The one-dimensional exponential model of He₂

Four electrons on a continuous line repel by w(r) = exp(−r/2), in atomic units. Fixed nuclei of charges 2 and 2 at x = −1.5 and 1.5 attract each with v(x) = −2 exp(−|x + 1.5|/2) − 2 exp(−|x − 1.5|/2). E is the lowest singlet, and E′ the lowest triplet. Nuclear repulsion is not included.

Bounds, including those on v, orbital energies and Onsager's cost, are rounded outwards (lower ones down, upper ones up). Gaps and the percentage recovered come from the printed numbers.

Cutting the line at ±19 with Neumann conditions can only lower E, and v ≥ −0.001 outside. With one, two, three or four electrons out there, their repulsion dropped and the rest bounded as below, the energy is at least −4.284 − 0.001 = −4.285, −3.409 − 2 × 0.001 = −3.411, −1.940 − 3 × 0.001 = −1.943 or −4 × 0.001 = −0.004. So a lower bound for |x| < 19 holds on the whole line, up to −4.285.

At the nuclei, v(1.5) = −2 exp(−1.5) − 2 = −2.446. Inside the cuts, orbitals 1 to 5 have energies of at least −1.940, −1.642, −1.023, −0.629, −0.351. Dropping w gives E ≥ −2 × 1.940 − 2 × 1.642 = −7.164.

Onsager: w is positive definite, so the four electrons with countercharges 1.5 and 1.5 at −1.5 and 1.5 have energy ≥ 0, self-terms included. In place of their repulsion, v becomes −0.5 exp(−|x + 1.5|/2) − 0.5 exp(−|x − 1.5|/2), at a cost of ½(4 + 1.5² + 1.5²)w(0) + 2.25w(3) ≤ 4.753. The new levels inside the cuts give E ≥ −2 × 0.434 − 2 × 0.236 − 4.753 = −6.093, recovering 45% of w's effect (about 2.39).

A preliminary trial state gives E ≤ −4.77. Bazley's inequality w ≥ P[P(w + c)⁻¹P]⁻¹P − c holds for any projection P and shift c > 0. If P keeps the orbital products with energy under the cutoff −4.77 + 6c, all others stay at or above −4.77, and a finite matrix gives the bound. Projected singly, the pairs in the orbitals (1,1,2,2), even or odd under exchange, would trade means for harmonic means:
pair | number | ⟨w⟩ | 1/⟨1/(w + 0.05)⟩ − 0.05
(1,1) even | 1 | 0.549 | 0.436
(1,2) odd | 3 | 0.480 − 0.174 ≈ 0.306 | 0.251
(1,2) even | 1 | 0.480 + 0.174 ≈ 0.654 | 0.572
(2,2) even | 1 | 0.468 | 0.304
First order is about −7.164 + 0.549 + 3 × 0.306 + 0.654 + 0.468 ≈ −4.575. The cutoff −4.47 keeps 81 singlets and gives −4.806. The best trial state's main configurations in the first eight orbitals have these uncertified weights.
orbitals | energy | in that matrix's lowest state | in the best trial state
(1,1,2,2) | −2 × 1.940 − 2 × 1.642 = −7.164 | 0.7955 | 0.7889
(1,1,2,4) | −2 × 1.940 − 1.642 − 0.629 = −6.151 | 0.0908 | 0.0980
(1,2,2,3) | −1.940 − 2 × 1.642 − 1.023 = −6.247 | 0.1024 | 0.0971
(1,1,3,3) | −2 × 1.940 − 2 × 1.023 = −5.926 | 0.0034 | 0.0045
(1,2,2,5) | −1.940 − 2 × 1.642 − 0.351 = −5.575 | 0.0031 | 0.0040
(1,2,3,4) | −1.940 − 1.642 − 1.023 − 0.629 = −5.234 | 0.0024 | 0.0024
(1,2,4,5) | −1.940 − 1.642 − 0.629 − 0.351 = −4.562 | 0.0004 | 0.0006
all others | – | 0.0020 | 0.0045

Rayleigh–Ritz with walls at ±19 gives upper bounds, and gaps are relative to w's effect, 2.39.
c | cutoff | Neumann states | lower | upper | gap | time
0.05 | −4.47 | 81 | −4.806 | −4.770 | 1.5% | 0.097 s
0.15 | −3.87 | 199 | −4.792 | −4.773 | 0.79% | 0.21 s
0.3 | −2.97 | 688 | −4.7838 | −4.7750 | 0.37% | 0.82 s
With fewer states, Neumann cuts at ±3 give −5.081 inside but only −5.826 outside, and walls there give −4.227. Neumann cuts at ±6 give −4.783 inside and −4.541 outside, and walls there give −4.773. Altogether −4.783 ≤ E ≤ −4.7750, with the lower bound from the cuts at ±6.

The same method encloses the other state.
state | bound without w (inside the cuts) | main orbitals and weight | lower | upper | minus E
lowest triplet | −6.545 | (1,1,2,3), 56% | −4.4067 | −4.4001 | [0.3683, 0.3829]

Moving the two nuclei gives:
distance | nuclear repulsion | that plus E | E′ − E
2 | 4w(2) = 1.4715 | [−3.7278, −3.7185] | [0.2870, 0.3093]
2.5 | 4w(2.5) = 1.1460 | [−3.8347, −3.8257] | [0.3307, 0.3517]
3 | 4w(3) = 0.89252 | [−3.8905, −3.8824] | [0.3683, 0.3829]
3.5 | 4w(3.5) = 0.6951 | [−3.924, −3.910] | [0.384, 0.413]
4.5 | 4w(4.5) = 0.4216 | [−3.945, −3.930] | [0.406, 0.438]
The total falls at each step outwards.